A one-dimensional cluster A₃BC with contact forces

The real line holds three bosons A of mass 1, one particle B of mass 1 and one particle C of mass 9. H = Σpᵢ²/2mᵢ + Σgᵢⱼδ(xᵢ − xⱼ) over ten pairs (ħ = 1), where g(AA) = 0, g(AB) = −1, g(AC) = 2 and g(BC) = −2. Is A₃BC stable, and where is the bottom E of its spectrum?

Decimal bounds are rounded outwards (lower ones down, upper ones up). Percentages come from the printed bounds.

A pair of reduced mass μ has the cusp exp(−κ|x|), with κ = −μg: κ(AA) = 0 × 1/2 = 0, κ(AB) = 1 × 1/2 = 1/2, κ(AC) = −2 × 9/10 = −9/5 and κ(BC) = 2 × 9/10 = 9/5. So AB is bound at −½ × 1/2 × 1 = −1/4 and BC is bound at −½ × 9/5 × 2 = −9/5.

Hall–Post: the internal kinetic energy is the sum of the pairs' relative ones with weights (mᵢ + mⱼ)/13, and each weight divides that pair's energy. Dropping the AC repulsion leaves E ≥ −3 × (1/4)/(2/13) − (9/5)/(10/13) = −1443/200 = −7.2150.

Barta: E is at least the least Hψ/ψ of any positive ψ. The product ψ of the ten cusps cancels every δ, and decays in each gap at the rate a = Σκ of the pairs spanning it. With vᵢ = −∂ᵢ ln ψ/mᵢ, the ten orderings up to reflection have
ordering | a | v | Hψ/ψ = −Σ½mv²
AAABC | −13/10, −13/5, −39/10, −18/5 | 13/10, 13/10, 13/10, −3/10, −2/5 | −33/10
AAACB | −13/10, −13/5, −39/10, 33/10 | 13/10, 13/10, 13/10, −4/5, 33/10 | −543/50
AABAC | −13/10, −13/5, −13/10, −18/5 | 13/10, 13/10, −13/10, 23/10, −2/5 | −59/10
AABCA | −13/10, −13/5, −13/10, −13/10 | 13/10, 13/10, −13/10, 0, −13/10 | −169/50
AACAB | −13/10, −13/5, 1, 33/10 | 13/10, 13/10, −2/5, −23/10, 33/10 | −21/2
AACBA | −13/10, −13/5, 1, −13/10 | 13/10, 13/10, −2/5, 23/10, −13/10 | −59/10
ABAAC | −13/10, 1, −13/10, −18/5 | 13/10, −23/10, 23/10, 23/10, −2/5 | −19/2
ABACA | −13/10, 1, −13/10, −13/10 | 13/10, −23/10, 23/10, 0, −13/10 | −349/50
ACAAB | −13/10, −13/10, 1, 33/10 | 13/10, 0, −23/10, −23/10, 33/10 | −579/50
BAAAC | 33/10, 1, −13/10, −18/5 | −33/10, 23/10, 23/10, 23/10, −2/5 | −141/10
The least value, in BAAAC, proves E ≥ −141/10 = −14.1000. The rate between BC and A₃ is −39/10, so ψ is not normalizable and is no trial state.

The v need not be a gradient. Squaring ∂ᵢ + mᵢvᵢ proves E ≥ −max Σ½mv² whenever the separation speeds of two neighbours, before and after their exchange, add up to at least −2g: 0 for AA, 2 for AB, −4 for AC and 4 for BC. The optimum rounds to this, with v reversed and negated in mirror images.
ordering | v | Σ½mv²
AAABC | −0.69, −0.69, −0.69, −1.37, 0.38 | 2.3024
AAACB | 0, 0, 0, −0.23, 2.02 | 2.27825
AABAC | −0.49, −0.49, −0.84, 1.84, 0 | 2.2857
AABCA | −0.72, −0.72, −1.58, 0.34, 0 | 2.2868
AACAB | −0.04, 0.05, 0, −1.51, 1.51 | 2.28215
AACBA | −0.04, 0.03, −0.29, 1.79, 0.77 | 2.2782
ABAAC | −0.82, −1.29, 1.06, 1.06, 0 | 2.29185
ABACA | −0.55, −1.15, 1.71, 0, 0 | 2.27455
ACAAB | 0.01, 0, −0.88, −0.87, 1.74 | 2.2795
BAAAC | −1.85, 0.62, 0.62, 0.62, 0 | 2.28785
In AAACB, for instance, AA has 2 × 0 = 0, AC has −0.23 − 1.51 = −1.74 with AACAB and CB has 2.25 + 1.75 = 4 with AAABC. Hence E ≥ −2.3024.

For an upper bound, let the rate in a gap depend freely on the two groups that it separates: a = 0.01 for A–A₂BC, 1.8 for B–A₃C, 1.8 for C–A₃B, 0.01 for A₂–ABC, 1.8 for AB–A₂C, 1.8 for AC–A₂B and 0.01 for BC–A₃.
ordering | probability, rounded to sum to 1 | v | Σ½mv² | contacts Σga
AAABC | 0.2489 | −0.01, 0, 0, −1.79, 0.2 | 1.782 | −0.01 − 3.6 = −3.61
AAACB | 0.2489 | −0.01, 0, 0, −179/900, 1.8 | 1.798 | 0.02 − 3.6 = −3.58
AABAC | 0.0014 | −0.01, 0, −1.79, 0, 0.2 | 1.782 | −0.01 − 1.8 + 3.6 = 1.79
AABCA | 0.2490 | −0.01, 0, −1.79, 179/900, 0.01 | 1.780 | −0.01 − 3.6 + 0.02 = −3.59
AACAB | 0.0014 | −0.01, 0, −179/900, 0, 1.8 | 1.798 | 0.02 + 3.6 − 1.8 = 1.82
AACBA | 0.2490 | −0.01, 0, −179/900, 1.79, 0.01 | 1.780 | 0.02 − 3.6 − 0.01 = −3.59
ABAAC | under 0.0001 | −0.01, −1.79, 0, 0, 0.2 | 1.782 | −0.01 − 1.8 + 3.6 = 1.79
ABACA | 0.0014 | −0.01, −1.79, 0, 179/900, 0.01 | 1.780 | −0.01 − 1.8 + 3.6 + 0.02 = 1.81
ACAAB | under 0.0001 | −0.01, −179/900, 0, 0, 1.8 | 1.798 | 0.02 + 3.6 − 1.8 = 1.82
BAAAC | under 0.0001 | −1.8, 0, 0, 0, 0.2 | 1.800 | −1.8 + 3.6 = 1.8
The unrounded entries give E ≤ −1.7848, and sums of 3, 8 and 24 such functions, with identical particles told apart and then symmetrized, give −1.7960, −1.7988 and −1.7995 (2.1 s).

Against E ≤ −9/5, the energy of separated fragments, relative gaps are 301% for Hall–Post, 683% for Barta and 27% for the unrounded v, whose bound is −2.2874 (30 ms). Dropping the AC repulsion lowers that to −3.003.

The same bound on the fragments gives thresholds of at least −2.1449 for A + A₂BC, at least −1.9853 for A₂ + ABC, −9/5 for BC + A₃, at least −0.8438 for C + A₃B, at least −0.5359 for AC + A₂B, −1/4 for AB + A₂C and 0 for B + A₃C. The upper bound is not below the value for A + A₂BC, so stability is left open.